8 to 42 fermions held together by anharmonic springs

N identical fermions move in the three-dimensional continuum at zero total momentum, with H = Σpᵢ²/2m + Σv(rᵢⱼ) over all pairs and v(r) = r² + 0.1 r⁴. Units are ħ = m = 1. They have three spin states. Bound the bottom E of the spectrum when these hold 3 + 3 + 2, 5 + 5 + 5, 9 + 9 + 9 or 14 + 14 + 14 particles.

Bounds are rounded outwards (lower ones down, upper ones up), with each boson energy in the summary rounded up. Gaps come from the printed numbers.

Pairs. At zero total momentum H is the sum over pairs of ap² + v with a = 2/N (Hall–Post), so an even pair is above that operator's lowest even level, and an odd pair above its lowest odd one. Even pairs outnumber odd ones by at most Σ(column − row) over the Young diagram whose columns are the spin populations.
Stars. H is also half the sum, over each choice of a central particle, of the others moving independently around it in ap² + v with a = 1/(N − 1) (Lévy-Leblond). They must fill its levels by Pauli's rule. Let Fₙ be the sum of the lowest n states; labels such as 1p count the levels within a partial wave. A spin state with n particles then contributes [(N − n)Fₙ + nFₙ₋₁]/2.
Upper bounds come from determinants of oscillator orbitals, the lowest being exp(−r²/2s), filled in the order x, y, z, xx, xy, xz, yy, …. With Q quanta, their internal kinetic energy is (Q + (3/2)(N − 1))/2s, and their potential energy is a sum of Talmi integrals Iₖ, the means of v in the densities r²ᵏ exp(−r²/2s). As v is convex in r², any tangent α + λr² lies below it, and that solvable problem bounds E from the same side (envelope theory).

N = 3 + 3 + 2. At a = 1/4 the even and odd levels are at least 1.583 and 2.688. The diagram gives 0, so at least 14 of the 28 pairs are odd, and E ≥ 14 × 1.583 + 14 × 2.688 ≥ 59.79. At a = 1/7 the lowest states are at or above 1.182 (1s) and 2.000 (1p ×3), so E ≥ 5 F₃ + 6 F₂ + F₁ = 5 × 5.182 + 6 × 3.182 + 1 × 1.182 ≥ 46.18. The determinant has Q = 5 and ⟨H⟩ = 7.75/s + 12I₀ + 12I₁ + 4I₂. At s = 0.219, I₀, I₁, … ≈ 0.7289415, 1.262863, 1.835154, so ⟨H⟩ ≈ 35.3881 + 31.2423 and E ≤ 66.64. The tangent at r = 1.01 has α ≈ −0.1041 and λ ≈ 1.204, so E ≥ 28α + 15.5√(16λ) ≥ 65.11.

N = 5 + 5 + 5. At a = 2/15 the even and odd levels are at least 1.141 and 1.929. The diagram gives −15, so at least 60 of the 105 pairs are odd, and E ≥ 45 × 1.141 + 60 × 1.929 ≥ 167.0. At a = 1/14 the lowest states are at or above 0.826 (1s), 1.393 (1p ×3) and 1.971 (1d ×5), so E ≥ 15 F₅ + 7.5 F₄ = 15 × 6.976 + 7.5 × 5.005 ≥ 142.1. The determinant has Q = 15 and ⟨H⟩ = 18/s + (2067/64)I₀ + (801/16)I₁ + (333/32)I₂ + (117/16)I₃ + (315/64)I₄. At s = 0.163, I₀, I₁, … ≈ 0.5289, 0.9080, 1.308, 1.730, 2.173, so ⟨H⟩ ≈ 110.43 + 99.50 and E ≤ 210.0. The tangent at r = 0.93 has α ≈ −0.0748052 and λ ≈ 1.17298, so E ≥ 105α + 36√(30λ) ≥ 205.6.

N = 9 + 9 + 9. At a = 2/27 the even and odd levels are at least 0.842 and 1.420. The diagram gives −81, so at least 216 of the 351 pairs are odd, and E ≥ 135 × 0.842 + 216 × 1.420 ≥ 420.3. At a = 1/26 the lowest states are at or above 0.602 (1s), 1.012 (1p ×3) and 1.428 (1d ×5), so E ≥ 27 F₉ + 13.5 F₈ = 27 × 10.778 + 13.5 × 9.350 ≥ 417.2. The determinant has Q = 39 and ⟨H⟩ = 39/s + (309/4)I₀ + (633/4)I₁ + (39/4)I₂ + (297/4)I₃ + (63/2)I₄. At s = 0.123, I₀, I₁, … ≈ 0.39169, 0.66795, 0.95631, 1.2568, 1.5693, so ⟨H⟩ ≈ 317.07 + 288.04 and E ≤ 605.2. The tangent at r = 0.872 has α ≈ −0.05782 and λ ≈ 1.152, so E ≥ 351α + 78√(54λ) ≥ 594.9.

N = 14 + 14 + 14. At a = 1/21 the even and odd levels are at least 0.671 and 1.129. The diagram gives −231, so at least 546 of the 861 pairs are odd, and E ≥ 315 × 0.671 + 546 × 1.129 ≥ 827.7. At a = 1/41 the lowest states are at or above 0.477 (1s), 0.801 (1p ×3), 1.129 (1d ×5), 1.135 (2s) and 1.461 (1f ×7), so E ≥ 42 F₁₄ + 21 F₁₃ = 42 × 15.504 + 21 × 14.043 ≥ 946.0. The determinant has Q = 81 and ⟨H⟩ = 71.25/s + ⟨V⟩. At s = 0.0992, ⟨H⟩ ≈ 718.25 + 656.34 and E ≤ 1374.6. The tangent at r = 0.842 has α ≈ −0.050263 and λ ≈ 1.1418, so E ≥ 861α + 142.5√(84λ) ≥ 1352.2.

Summary. The first bound puts every pair in the even level. The gap is between the best lower bound and the upper one, relative to the trial state's kinetic energy.
N | no Pauli rule | parity | stars | envelope | upper bound | gap
3 + 3 + 2 | 44.32 | 59.79 | 46.18 | 65.11 | 66.64 | 4.3% (envelope)
5 + 5 + 5 | 119.8 | 167.0 | 142.1 | 205.6 | 210.0 | 4.0% (envelope)
9 + 9 + 9 | 295.5 | 420.3 | 417.2 | 594.9 | 605.2 | 3.2% (envelope)
14 + 14 + 14 | 577.7 | 827.7 | 946.0 | 1352.2 | 1374.6 | 3.1% (envelope)
Subtracting the energy of a Gaussian state of as many bosons proves that antisymmetry costs at least 65.11 − 44.36 = 20.75 for N = 8, 205.6 − 119.9 = 85.7 for N = 15, 594.9 − 295.8 = 299.1 for N = 27 and 1352.2 − 578.3 = 773.9 for N = 42.